Delsarte–Yudin and Cohn–Woo three-point bounds for 37 axes on ℝP⁷ with the Riesz repulsion 1/√r

N = 37 undirected axes in ℝ⁸ act as classical particles. Two at an angle θ have the distance r = sin θ. The energy E sums 1/√r over all 666 pairs, and E₀ is its minimum.

Bounds are rounded outwards (lower ones down, upper ones up). The percentages that pairs and triples leave or close come from the printed bounds.

With t = cos²θ, a pair has f(t) = 1/(1 − t)^(1/4). The zonal polynomials of ℝP⁷ are P₁ = (8t − 1)/7, P₂ = (40t² − 20t + 1)/21, P₃ = (896t³ − 840t² + 180t − 5)/231, P₄ = (3840t⁴ − 5376t³ + 2240t² − 280t + 5)/429, … By the addition theorem, each structure factor S_k = 1 + (2/37) Σ_pairs P_k(t) is a sum of squares. For h = Σ c_k P_k,
E = 684.5 c₀ − 18.5 h(1) + Σ_pairs (f − h) + 18.5 Σ_(k≥1) c_k S_k,
so E₀ ≥ 684.5 c₀ − 18.5 h(1) if h ≤ f and c₁, c₂, … ≥ 0.

Where should h touch f? The uniform moments are ⟨t^j⟩ = 1/8, 3/80, 1/64, … If S₁ to S_m vanished, a particle's 36 partners would have Σ t^j = 37⟨t^j⟩ − 1 = 29/8, 31/80, −27/64, … up to j = m. Rule m, the Gauss or Radau quadrature for these sums, puts w partners at each root t of a polynomial. As f's derivatives are nonnegative, its Hermite interpolant there is an h ≤ f. Each has c_k ≥ 0, and proves E₀ ≥ 18.5 Σ w f. The last column is the rule's own 1 + Σ w P_(m+1)(t), which no real configuration can make negative. All entries are calculated from the unrounded t and w.
m | polynomial | t (w) | f(t) | lower bound | S_(m+1)
1 | 288t − 29 | 0.101 (36) | 1.027 | 683.907 | −0.043
2 | t(290t − 31) | 0 (2.09), 0.107 (33.91) | 1.000, 1.029 | 683.9841 | 1.8
At m = 3, 40t² + 820t − 83 has a root outside (0, 1). Rule 2 has S₄ = 0.60, S₅ = 1.1, S₆ = 1.0, S₇ = 0.90, S₈ = 1.1, and nothing negative up to k = 14, so by duality those degrees add nothing.

For an explicit h of degree 2, round the nodes to 0, 0.1, 0.1 (doubled where h is tangent). Calculated unrounded and shown to 7 decimals, f's divided differences are
order 0: 1, 1.0266901, 1.0266901
order 1: 0.266901, 0.2851917
order 2: 0.1829073
h = 1 + 0.266901t + 0.1829073t(t − 0.1)
= 1 + 0.2486102t + 0.1829073t²
= 1.0379353 + 0.2975559 P₁ + 0.0960263 P₂.
Here f − h = t(t − 0.1)² f⁽³⁾(ξ)/6 ≥ 0, h(1) = 1.431518 and E₀ ≥ 683.983.

Could real particles follow rule 2? Call its shells A, B. The polynomials ℓ_a = Σ ℓ_ak P_k that are 1 on shell a and 0 on the others are −0.1694 − 8.1855 P₁, 1.1694 + 8.1855 P₁. Sums of their products would be uniform averages, so a pair in shell c, at t, would carry 37 Σ ℓ_ak ℓ_bk P_k(t)/n_k − ℓ_a(1)δ_bc − ℓ_b(1)δ_ac triangles with the other sides a and b, where n_k = 1, 35 counts harmonics. The table uses the unrounded t and ℓ.
ab on c | Gram determinant (best signs) | count
AA on A | 1 | 7.652
AB on A | 0.893 | −6.563
BB on A | 0.786 | 40.475
AA on B | 0.893 | −0.404
AB on B | 0.786 | 2.493
BB on B | 0.749 | 30.418
The count is negative for AB on A and AA on B.

For three distinct particles x, y, z let u = x·y, v = x·z, p = y·z − uv and q = (1 − u²)(1 − v²). The zonal polynomials of the azimuths about x become Q₀ = 1, Q₁ = p, Q₂ = (7p² − q)/6, Q₃ = (3p³ − pq)/2, Q₄ = (33p⁴ − 18p²q + q²)/16, Q₅ = (143p⁵ − 110p³q + 15pq²)/48, … Averaged over triples, for i, j of the parity of k, M_k[i, j] = 35⟨u^i v^j Q_k⟩ + ⟨u^(i+j) (1 − u²)^k⟩ is positive semidefinite, by the same addition theorem, and the Gram determinant requires q ≥ p². A semidefinite program adds this up to total degree D, and interval arithmetic verifies its bound (D = 24 lost precision and is left out).
D | moments | nearest shells t (w) with w > 0.06, uncertified | lower bound | seconds
8 | 14 | 0 (2), 0.11 (34) | 683.9855 | 0.1
12 | 33 | 0.04 (4.5), 0.1 (20.3), 0.12 (11.3) | 683.9890 | 0.3
16 | 63 | 0.0004 (0.9), 0.08 (18.4), 0.12 (16.7) | 683.9892 | 0.7
20 | 107 | 0.0004 (0.9), 0.08 (18.3), 0.12 (16.9) | no gain | 3.0

The best of 1000 numerical descents has, numerically, 3 kinds of site (24 + 10 + 3). Its pairs lie at t = 0 (×33), 0.068 (×180), 0.109 (×240), 1/9 (×45), 0.120 (×60), 0.152 (×72), 0.154 (×36), where f = 1.000, 1.018, 1.029, 1.030, 1.033, 1.042, 1.043 (at the unrounded t). Its verified energy gives 683.9892 ≤ E₀ ≤ 684.0755. Random positions average 693.022, so the correlation energy (the amount that the upper bound saves) is 8.947. Pairs alone leave 1.0% of the correlation energy. Triples close 1.5% of that at D = 8, 5.4% at D = 12, 5.6% at D = 16 and 5.6% at D = 20, leaving 0.96%.

At D = 12 the gain over pairs (uncertified) falls to 13% without M₁, 25% without M₂ and under 1% without M₃. It stays above 95% without any one of q ≥ p², M₀, M₄ and M₅. These tests don't cover the other constraints. At D = 20, S₁ to S₄ are 0, 0.00067, 1.8, 0.58 in the relaxed optimum (where 0 means under 10⁻⁴) and 7.1×10⁻⁵, 0.046, 1.7, 0.64 in the trial. On the trial, the certificate's slack comes from M₂ (41%), M₃ (33%), penalized triangles (17%), M₄ (8%) and smaller terms (1%). No pair's slack can exceed the gap, so interval bounds on it show that a ground state has every r ≥ 0.21.